Power iteration with two-sided bounds for two bosons and an impurity on a square

The bonds ⟨ij⟩ are 1–2, 1–4, 2–3, 3–4. Two bosons hop with amplitude −t and an impurity with −t′. Two bosons on one site have energy U, and each boson on the impurity's site adds V. Enclose the lowest eigenvalue E₀ for
  (a) t = 2; t′ = 2; U = 3; V = 6
  (b) t = 1; t′ = 3; U = 12; V = −4
  (c) t = 1; t′ = 4; U = 3; V = −2

Bounds are rounded outwards (lower ones down, upper ones up). Percentages come from the rounded numbers as printed.

(a) Let ψ depend on the particles' sites, in the order named. No off-diagonal element is positive, so by Perron–Frobenius some ground state is nonnegative and has every symmetry. Up to the site permutations (1 2 3 4) and (1 3), and exchanging the bosons, the amplitudes (with their weights) are ψ₁ on [1,1,1] (4), ψ₂ on [1,1,2] (8), ψ₃ on [1,1,3] (4), ψ₄ on [1,2,1] (16), ψ₅ on [1,2,3] (16), ψ₆ on [1,3,1] (8), ψ₇ on [1,3,2] (8). The weight w counts the configurations that share an amplitude. H is symmetric for the squared norm Σ wψ², and ⟨H⟩ = Σ wψ(Hψ)/Σ wψ². On the amplitudes, H acts as
  (Hψ)₁ = 15ψ₁ − 4ψ₂ − 8ψ₄
  (Hψ)₂ = −2ψ₁ + 3ψ₂ − 2ψ₃ − 4ψ₄ − 4ψ₅
  (Hψ)₃ = −4ψ₂ + 3ψ₃ − 8ψ₅
  (Hψ)₄ = −2ψ₁ − 2ψ₂ + 4ψ₄ − 2ψ₅ − 2ψ₆ − 2ψ₇
  (Hψ)₅ = −2ψ₂ − 2ψ₃ − 2ψ₄ − 2ψ₅ − 2ψ₆ − 2ψ₇
  (Hψ)₆ = −4ψ₄ − 4ψ₅ + 6ψ₆ − 4ψ₇
  (Hψ)₇ = −4ψ₄ − 4ψ₅ − 4ψ₆

For any positive ψ, E₀ lies between the least and the greatest ratio Hψ/ψ (Collatz–Wielandt), taken entry by entry. A well-chosen constant minus H amplifies the ground state. Apply 11 − H repeatedly, removing common factors. Each row gives valid bounds, rounded outwards, with the first entry that sets each, and the best are kept:
ψ | Hψ | least ratio | greatest ratio
(1, 1, 1, 1, 1, 1, 1) | (3, −9, −9, −6, −12, −6, −12) | −12.0000 (ψ₅) | 3.0000 (ψ₁)
(8, 20, 20, 17, 23, 17, 23) | (−96, −156, −204, −114, −240, −150, −228) | −12.0000 (ψ₁) | −6.7058 (ψ₄)
(184, 376, 424, 301, 493, 337, 481) | (−1152, −3264, −4176, −2538, −4824, −3078, −4524) | −9.8491 (ψ₃) | −6.2608 (ψ₁)
The last ψ has ⟨H⟩ = −93729840/10083376 ≤ −9.2954.

Hence −9.8491 ≤ E₀ ≤ −9.2954, a gap of 6.0% of the trial energy's depth below the best unsymmetrized configuration (at 0). Numerically (uncertified) E₀ ≈ −9.3297, so the lower bound has 94% of the slack.

(b) Now
  (Hψ)₁ = 4ψ₁ − 6ψ₂ − 4ψ₄
  (Hψ)₂ = −3ψ₁ + 12ψ₂ − 3ψ₃ − 2ψ₄ − 2ψ₅
  (Hψ)₃ = −6ψ₂ + 12ψ₃ − 4ψ₅
  (Hψ)₄ = −ψ₁ − ψ₂ − 7ψ₄ − 3ψ₅ − ψ₆ − ψ₇
  (Hψ)₅ = −ψ₂ − ψ₃ − 3ψ₄ − 3ψ₅ − ψ₆ − ψ₇
  (Hψ)₆ = −2ψ₄ − 2ψ₅ − 4ψ₆ − 6ψ₇
  (Hψ)₇ = −2ψ₄ − 2ψ₅ − 6ψ₆

Apply 8 − H repeatedly:
ψ | Hψ | least ratio | greatest ratio
(1, 1, 1, 1, 1, 1, 1) | (−6, 2, 2, −14, −10, −14, −10) | −14.0000 (ψ₄) | 2.0000 (ψ₂)
(7, 3, 3, 11, 9, 11, 9) | (−34, −34, −18, −134, −86, −138, −106) | −12.5455 (ψ₆) | −4.8571 (ψ₁)
(45, 29, 21, 111, 79, 113, 89) | (−438, −230, −238, −1290, −822, −1366, −1058) | −12.0885 (ψ₆) | −7.9310 (ψ₂)
The last ψ has ⟨H⟩ = (−78840 − 53360 − 19992 − 2291040 − 1039008 − 1234864 − 753296)/(8100 + 6728 + 1764 + 197136 + 99856 + 102152 + 63368) ≤ −11.4179.

Hence −12.0885 ≤ E₀ ≤ −11.4179, a gap of 9.0% of the trial energy's depth below the best unsymmetrized configuration (at −4). Numerically E₀ ≈ −11.4800, so the lower bound has 91% of the slack.

(c) Now
  (Hψ)₁ = −ψ₁ − 8ψ₂ − 4ψ₄
  (Hψ)₂ = −4ψ₁ + 3ψ₂ − 4ψ₃ − 2ψ₄ − 2ψ₅
  (Hψ)₃ = −8ψ₂ + 3ψ₃ − 4ψ₅
  (Hψ)₄ = −ψ₁ − ψ₂ − 6ψ₄ − 4ψ₅ − ψ₆ − ψ₇
  (Hψ)₅ = −ψ₂ − ψ₃ − 4ψ₄ − 4ψ₅ − ψ₆ − ψ₇
  (Hψ)₆ = −2ψ₄ − 2ψ₅ − 2ψ₆ − 8ψ₇
  (Hψ)₇ = −2ψ₄ − 2ψ₅ − 8ψ₆

Apply 3 − H repeatedly:
ψ | Hψ | least ratio | greatest ratio
(1, 1, 1, 1, 1, 1, 1) | (−13, −9, −9, −14, −12, −14, −12) | −14.0000 (ψ₄) | −9.0000 (ψ₂)
(16, 12, 12, 17, 15, 17, 15) | (−180, −140, −120, −222, −184, −218, −200) | −13.3334 (ψ₇) | −10.0000 (ψ₃)
(228, 176, 156, 273, 229, 269, 245) | (−2728, −2012, −1856, −3472, −2854, −3502, −3156) | −13.0186 (ψ₆) | −11.4318 (ψ₂)
The last ψ has ⟨H⟩ = −45823792/3643696 ≤ −12.5761.

Hence −13.0186 ≤ E₀ ≤ −12.5761, a gap of 4.2% of the trial energy's depth below the best unsymmetrized configuration (at −2). Numerically E₀ ≈ −12.6064, so the lower bound has 93% of the slack.